At which order in the interaction does each density-matrix bound fail? Carbodiimide (HNCNH), (8e, 8o)

The model geometry is C2, with these bond lengths in Å: each C–N 1.22; N1–H1, N2–H2 0.99. Angles: N1–C–N2 180°, H1–N1–C 126°. Dihedral: H1–N1–N2–H2 −98°. H is the Coulomb Hamiltonian of 8 electrons in the 8 active orbitals of a ¹A CASSCF/cc-pVDZ solution, with 7 inner orbitals (4 a, 3 b) kept full. The orbitals listed are the canonical Hartree–Fock orbitals of this H. This finite model is defined by its integrals in double precision, and its lower bounds say nothing about the continuum.

Orbitals (C2 labels; main atomic weights):
1 (a): σ(C–N); N 2p 62%, C 2s 28%
2 (b): σ(C–N); N 2p 58%, C 2p 38%
3 (a): π(C–N); N 2p 72%, C 2p 25%
4 (b): π(C–N); N 2p 73%, C 2p 26%
5 (b): π*(C–N); C 2p 55%, N 2p 38%
6 (a): π*(C–N); C 2p 55%, N 2p 40%
7 (a): σ*(C–N); C 2s 50%, N 2p 25%
8 (b): σ*(C–N); C 2p 36%, N 2p 22%, non-valence 21%

The determinant Φ with occupations |22220000⟩ lies at −147.9052 hartree. E is H's lowest singlet eigenvalue, in millihartree (mEh) from there, and −E will be called the correlation energy. Now let F be Φ's Fock operator and H(λ) = F + λ(H − F), with integrals again in double precision. E(λ) is its lowest singlet eigenvalue minus ⟨Φ|H(λ)|Φ⟩. How do the lower bounds on E(λ)/λ² depend on λ?

Energy bounds are rounded outwards (lower ones down, upper ones up). The gaps and percentages that follow come from the printed numbers.

⟨H⟩ is linear in the one- and two-electron density matrices (the moments), so its minimum under conditions that every state obeys is a lower bound, here certified in interval arithmetic. The minimizing moments are called the optimum. With annihilators a, occupations n = a†a and their total N, ⟨B†B⟩ ≥ 0 for any linear combination B of monomials aa (D), a†a† (Q) or a†a (G). For aaa (T1) or a†aa (T2), the three-electron terms cancel in ⟨B†B + BB†⟩ ≥ 0. The moments are spin-invariant, and obey the sum rules ⟨X(N − 8)⟩ = ⟨XS_z⟩ = 0 for X = 1 or a†a.

The orbital energies are −828, −759, −465, −463, 365, 383, 734, 1358 mEh. As λ → 0, E/λ² tends to the MP2 energy. In it, moving electrons i,j → a,b gives −c(x² + y² − xy)/Δ, with the repulsion integrals x = (i,a|j,b) and y = (i,b|j,a), the rise Δ in orbital energies, and c = 1, 2 or 4 orderings of the indices. The largest terms are:
3,4 → 5,6: (3,5|4,6) = 78 and (3,6|4,5) = 61, so −4×(78² + 61² − 78×61)/1676 = −12.0
2,4 → 6,7: (2,6|4,7) = −7 and (2,7|4,6) = −64, so −4×(7² + 64² − 7×64)/2339 = −6.3
2,3 → 5,7: (2,5|3,7) = −16 and (2,7|3,5) = −67, so −4×(16² + 67² − 16×67)/2323 = −6.3
2,4 → 5,8: (2,5|4,8) = 0 and (2,8|4,5) = −60, so −4×(0² + 60² − 0×60)/2945 = −4.9
1,2 → 7,8: (1,7|2,8) = 74 and (1,8|2,7) = 52, so −4×(74² + 52² − 74×52)/3679 = −4.7
3,3 → 5,5: (3,5|3,5) = 85, so −85²/1660 = −4.4
2,3 → 6,8: (2,6|3,8) = −7 and (2,8|3,6) = −59, so −4×(7² + 59² − 7×59)/2965 = −4.2
From unrounded integrals, all terms add up to −90.51 (uncertified).

Bounds on E/λ², from above by the numerically exact full-CI state Ψ, with each gap as a share of that correlation energy. Pauli caps each spin orbital at one electron, and – was not solved.
λ | weight of Φ | upper | D+Pauli | DQ | DG | DQG | DQG+T1 | DQG+T1+T2
1/32 | 0.99996 | −91.024 | −103305 (113392%) | −483 (431%) | −99.07 (8.8%) | −96.33 (5.8%) | −92.350 (1.5%) | –
1/16 | 0.99984 | −91.541 | −52277 (57008%) | −479 (423%) | −99.68 (8.9%) | −96.90 (5.9%) | −92.869 (1.5%) | –
1/8 | 0.9993 | −92.5966 | −26768 (28808%) | −472 (410%) | −100.92 (9.0%) | −98.07 (5.9%) | −93.940 (1.5%) | −92.5981 (0.0016%)
1/4 | 0.9972 | −94.8035 | −14021 (14690%) | −461 (386%) | −103.58 (9.3%) | −100.58 (6.1%) | −96.220 (1.5%) | −94.8115 (0.0084%)
1/2 | 0.9877 | −99.6633 | −7638 (7564%) | −444 (345%) | −109.65 (10%) | −106.34 (6.7%) | −101.430 (1.8%) | −99.7148 (0.052%)
1 | 0.936 | −111.982 | −4352 (3786%) | −448 (300%) | −125.81 (12%) | −122.06 (9.0%) | −115.57 (3.2%) | −112.383 (0.36%)
2 | 0.344 | −172.19 | −2560 (1387%) | −1266 (635%) | −199.2 (16%) | −193.9 (13%) | −183.18 (6.4%) | −175.55 (2.0%)
−1/2 | 0.9916 | −83.2036 | −11796 (14077%) | −568 (583%) | −90.52 (8.8%) | −88.31 (6.1%) | −84.825 (1.9%) | −83.2210 (0.021%)
−1 | 0.971 | −77.1440 | −6922 (8873%) | −816 (958%) | −84.64 (9.7%) | −82.78 (7.3%) | −79.42 (3.0%) | −77.2316 (0.11%)
seconds at λ = 1 | – | – | 0.1 | 0.1 | 0.2 | 0.2 | 0.5 | 3.9

If a gap in E goes as λᵖ, then doubling λ multiplies the gap in E/λ² by 2ᵖ⁻².
conditions | λ | p
D+Pauli | 1/32 to 1/16 | 2 + log₂(52185.459/103213.976) = 1.0
DQ | 1/32 to 1/16 | 2 + log₂(387.459/391.976) = 2.0
DG | 1/32 to 1/16 | 2 + log₂(8.139/8.046) = 2.0
DQG | 1/32 to 1/16 | 2 + log₂(5.359/5.306) = 2.0
DQG+T1 | 1/32 to 1/16 | 2 + log₂(1.328/1.326) = 2.0
DQG+T1+T2 | 1/4 to 1/2 | 2 + log₂(0.0515/0.0080) = 4.7
To judge by these couplings: D+Pauli fails already at first order; DQ, DG, DQG and DQG+T1 get the second-order (MP2) term wrong; DQG+T1+T2 has an error that falls much faster than λ².

An eigenvalue is the least value of a condition's mean square over B with coefficients of norm 1. These are uncertified, like the moments below (– if above −10⁻⁵).
λ | 1/8 | 1/4 | 1/2 | 1 | 2 | −1/2 | −1
G at the DQ optimum | −0.014 | −0.052 | −0.18 | −0.60 | −2.8 | −0.26 | −1.7
T1 at the DQG optimum | −0.00005 | −0.00023 | −0.0011 | −0.0063 | −0.048 | −0.00053 | −0.0017
T2 at the DQG optimum | −0.00007 | −0.00032 | −0.0016 | −0.0091 | −0.072 | −0.00079 | −0.0028

At λ = 1/4, the DQ optimum violates G, for example on orbitals 1, 2 [σ(C–N)] and 3, 4 [π(C–N)]. Take B₁ = a†₂↑a₃↑ and B₂ = a†₁↑a₄↑.
rounded mean of | Ψ | DQ
B₁†B₁ = (1−n₂↑)n₃↑ = n₃↑ − n₂↑n₃↑ | 0.000 | −0.001
B₂†B₂ = (1−n₁↑)n₄↑ = n₄↑ − n₁↑n₄↑ | 0.000 | −0.001
B₁†B₂ = a†₃↑a₂↑a†₁↑a₄↑ = −a†₁↑a†₃↑a₄↑a₂↑ | 0.000 | −0.003
The last column's −0.001 for B₁ is already impossible, and the cross term makes it worse. For B = B₁ + B₂, ⟨B†B⟩ = −0.001 − 0.001 − 2×0.003 = −0.008, against 0.000 in Ψ.

At λ = 1/4, the DQG optimum violates T1, for example on orbitals 2 [σ(C–N)], 5 [π*(C–N)] and 7, 8 [σ*(C–N)]. Take B₁ = a₇↑a₅↑a₂↑ and B₂ = a₈↑a₇↑a₂↑ (braces are anticommutators).
rounded mean of | Ψ | DQG
{B₁†, B₁} = n₂↑n₅↑n₇↑ + (1−n₂↑)(1−n₅↑)(1−n₇↑) = 1 − n₂↑ − n₅↑ − n₇↑ + n₂↑n₅↑ + n₂↑n₇↑ + n₅↑n₇↑ | 0.000196 | 0.000123
{B₂†, B₂} = n₂↑n₇↑n₈↑ + (1−n₂↑)(1−n₇↑)(1−n₈↑) | 0.000095 | 0.000022
{B₁†, B₂} = −[n₂↑n₇↑ − (1−n₂↑)(1−n₇↑)]a†₅↑a₈↑ = (1 − n₂↑ − n₇↑)a†₅↑a₈↑ | 0.000113 | 0.000100
In the last column the cross term's size exceeds the Cauchy–Schwarz limit √(0.000123×0.000022) = 0.000052. For B = B₁ − B₂, ⟨B†B + BB†⟩ = 0.000123 + 0.000022 − 2×0.000100 = −0.000055, against 0.000065 in Ψ.

At λ = 1/4, the DQG optimum violates T2, for example on orbitals 1 [σ(C–N)], 3, 4 [π(C–N)] and 6 [π*(C–N)]. Take B₁ = a†₃↓a₄↑a₁↑, B₂ = a†₆↓a₆↑a₄↑, B₃ = a†₁↓a₄↑a₃↑ and B₄ = a†₁↓a₄↑a₁↑.
rounded mean of | Ψ | DQG
{B₁†, B₁} = n₁↑(1−n₃↓)n₄↑ + (1−n₁↑)n₃↓(1−n₄↑) = n₃↓ − n₁↑n₃↓ + n₁↑n₄↑ − n₃↓n₄↑ | 0.000599 | 0.000550
{B₂†, B₂} = n₄↑n₆↑(1−n₆↓) + (1−n₄↑)(1−n₆↑)n₆↓ | 0.000414 | 0.000320
{B₃†, B₃} = (1−n₁↓)n₃↑n₄↑ + n₁↓(1−n₃↑)(1−n₄↑) | 0.000302 | 0.000204
{B₄†, B₄} = n₁↑(1−n₁↓)n₄↑ + (1−n₁↑)n₁↓(1−n₄↑) | 0.000267 | 0.000119
{B₁†, B₂} = −[n₄↑ + (1−n₄↑)]a†₁↑a†₆↓a₆↑a₃↓ = −a†₁↑a†₆↓a₆↑a₃↓ | 0.000098 | 0.000120
{B₁†, B₃} = −[n₄↑ + (1−n₄↑)]a†₁↑a†₁↓a₃↓a₃↑ = −a†₁↑a†₁↓a₃↓a₃↑ | −0.000120 | −0.000234
{B₁†, B₄} = −[n₁↑n₄↑ − (1−n₁↑)(1−n₄↑)]a†₁↓a₃↓ = (1 − n₁↑ − n₄↑)a†₁↓a₃↓ | −0.000046 | −0.000061
{B₂†, B₃} = −[n₄↑ + (1−n₄↑)]a†₁↓a†₆↑a₆↓a₃↑ = −a†₁↓a†₆↑a₆↓a₃↑ | 0.000098 | 0.000120
{B₂†, B₄} = −[n₄↑ + (1−n₄↑)]a†₁↓a†₆↑a₆↓a₁↑ = −a†₁↓a†₆↑a₆↓a₁↑ | 0.000031 | 0.000024
{B₃†, B₄} = [(1−n₁↓)n₄↑ − n₁↓(1−n₄↑)]a†₃↑a₁↑ = −(n₁↓ − n₄↑)a†₃↑a₁↑ | −0.000054 | −0.000081
For B = B₁ − B₂ + 2B₃ + B₄, the last column gives ⟨B†B + BB†⟩ = 0.000550 + 0.000320 + 4×0.000204 + 0.000119 − 2×0.000120 − 4×0.000234 − 2×0.000061 − 4×0.000120 − 2×0.000024 − 4×0.000081 = −0.000345, against 0.001050 in Ψ.

At λ = 2, the DQ optimum violates G, for example on orbitals 4 [π(C–N)], 6 [π*(C–N)] and 8 [σ*(C–N)]. Take B₁ = a†₆↓a₈↓ and B₂ = a†₄↑a₆↑.
rounded mean of | Ψ | DQ
B₁†B₁ = (1−n₆↓)n₈↓ = n₈↓ − n₆↓n₈↓ | 0.035 | 0.344
B₂†B₂ = (1−n₄↑)n₆↑ = n₆↑ − n₄↑n₆↑ | 0.146 | −0.153
B₁†B₂ = a†₈↓a₆↓a†₄↑a₆↑ = a†₄↑a†₈↓a₆↓a₆↑ | −0.001 | 0.647
The last column's −0.153 for B₂ is already impossible, and the cross term makes it worse. For B = B₁ − B₂, ⟨B†B⟩ = 0.344 − 0.153 − 2×0.647 = −1.103, against 0.183 in Ψ.

At λ = −1, the DG optimum violates Q, for example on orbitals 3, 4 [π(C–N)] and 5, 6 [π*(C–N)]. Take B₁ = a†₅↑a†₆↓ and B₂ = a†₃↑a†₄↓.
rounded mean of | Ψ | DG
B₁†B₁ = (1−n₅↑)(1−n₆↓) = 1 − n₅↑ − n₆↓ + n₅↑n₆↓ | 0.9830 | 0.9822
B₂†B₂ = (1−n₃↑)(1−n₄↓) = 1 − n₃↑ − n₄↓ + n₃↑n₄↓ | 0.0023 | 0.0001
B₁†B₂ = a₆↓a₅↑a†₃↑a†₄↓ = a†₃↑a†₄↓a₆↓a₅↑ | 0.0359 | 0.0383
In the last column the cross term's size exceeds the Cauchy–Schwarz limit √(0.9822×0.0001) = 0.0099. For B = B₁ − 16B₂, ⟨B†B⟩ = 0.9822 + 256×0.0001 − 32×0.0383 = −0.2178, against 0.4230 in Ψ.

The DQ gap is 24 times the DG gap with repulsion (λ = 1), and 99 times it with attraction (λ = −1).